One electron on the bare nuclei of C₂H₈NP (SMILES NCCP)

The 12 nuclei of C₂H₈NP are fixed by this idealized Z-matrix, in bohr and degrees:
N1
C2 N1 2.75
C3 C2 2.9 N1 111
P4 C3 3.5 C2 112 N1 180
H5 N1 1.95 C2 109 C3 180
H6 N1 1.95 C2 110 C3 65
H7 C2 2.05 N1 109 H5 −60
H8 C2 2.05 N1 109 H5 55
H9 C3 2.05 C2 110 N1 60
H10 C3 2.05 C2 110 N1 −60
H11 P4 2.65 C3 97 C2 −70
H12 P4 2.65 C3 97 C2 −170
One nonrelativistic electron in ℝ³ has H = −½Δ − Σ Zᵢ/rᵢ in atomic units. We enclose the deepest levels of this ion, C₂H₈NP⁴¹⁺.

Bounds are rounded outwards (lower ones down, upper ones up). Percentages come from the printed numbers.

Near a nucleus Z, the other 11 attract by Φ + U₁ + U₂ + …, where the multipole Uₗ has the angular mean square (Mₗrˡ)²/(2l+1), so M₁ is the field. Its 1s level should be near e = −Z²/2 − Φ. Distances are shown rounded, but all sums use them unrounded.
P4: Φ = 7/7.80 + 6/5.32 + 6/3.5 + 1/9.17 + 1/8.37 + 1/5.64 + 1/5.71 + 2×1/4.57 + 2×1/2.65 ≈ 5.514, so e ≈ −118.014. The fields, 0.49 from C3, 0.21 from C2, 0.14 from H11, 0.14 from H12 and 7 more, combine to M₁ = 0.918; M₂ = 0.156 and M₃ = 0.062.

Cutting space into disjoint balls and their exterior, with Neumann conditions, lowers every level. For a nucleus alone in a ball of radius d, the slopes of hydrogen's regular s and p solutions at Zd give floors, in units of Z²: P (d = 1) has its first two levels above −0.501×225 and −0.126×225; N (d = 0.7) has no level under −0.508×49; C (d = 0.7) has no level under −0.522×36; H (d = 0.6) has no level under −2.557. In P4's ball the others attract by at most Σ Z/(distance − 1) ≈ 7/6.80 + 6/4.32 + 6/2.5 + 1/8.17 + 1/7.37 + 1/4.64 + 1/4.71 + 2×1/3.57 + 2×1/1.65, which rounds up to 7.3. The exterior's potential is harmonic, so it is lowest on some ball's surface. For each ball, here are that attraction, the floors under its first two levels, and the floor under the potential on its surface.
ball | others | first | second | surface
N1 | 9.5 | −34.4 | – | −19.5
C2 | 12.5 | −31.3 | – | −21.1
C3 | 12.9 | −31.7 | – | −21.5
P4 | 7.3 | −120.1 | −35.7 | −22.3
H9 (the worst H) | 12.8 | −15.4 | – | −14.5
So at most one level lies under ρ = −35.7, set by P4's second level, and the ground energy is at least −120.1, against −882 for the united atom. The balls tried give no ρ a full hartree above the 1s levels of C and N, so those aren't enclosed.

With that count, Temple's lower bound lies about σ²/(−35.7 − e) under the energy of a trial function with variance σ². A plain 1s has σ² ≈ M₁²/Z² + 9M₂²/2Z⁴ + 45M₃²/Z⁶. The factor 1 + Σ Uₗ(1/(lZ²) + r/((l+1)Z)), over l ≤ L, cancels those multipoles and gains about 9M₁²/4Z⁴ + 15M₂²/2Z⁶ + 525M₃²/8Z⁸.
P4: σ² ≈ 0.918²/225 + 0.156²/11250 + 0.062²/253125 ≈ 0.0037, and with every remainder bounded it is at most 0.0038, costing 0.0038/82.3 = 4.6×10⁻⁵. Polarizing gains 3.7×10⁻⁵ + 1.6×10⁻⁸ + 9.8×10⁻¹¹, and leaves σ² ≤ 2.4×10⁻⁶, 2.7×10⁻⁸, 1.1×10⁻⁸ for L = 1, 2, 3.

Temple's and Ritz's bounds take 0.1 s of interval arithmetic. The table has the level's enclosure without polarization, its widths before rounding as L grows, and the best enclosure.
level | near | L=0 | widths at L=1, 2, 3 | best | width/Φ
1 | P4 | [−118.014484, −118.014437] | 3×10⁻⁸, 3×10⁻¹⁰, 1×10⁻¹⁰ | [−118.014475061, −118.014475060] | 2×10⁻⁸%

To more digits P4's e is in [−118.0144377, −118.0144376], so level 1 lies between 3.73×10⁻⁵ and 3.75×10⁻⁵ below it. The balls' −120.1 was 1.8% too low.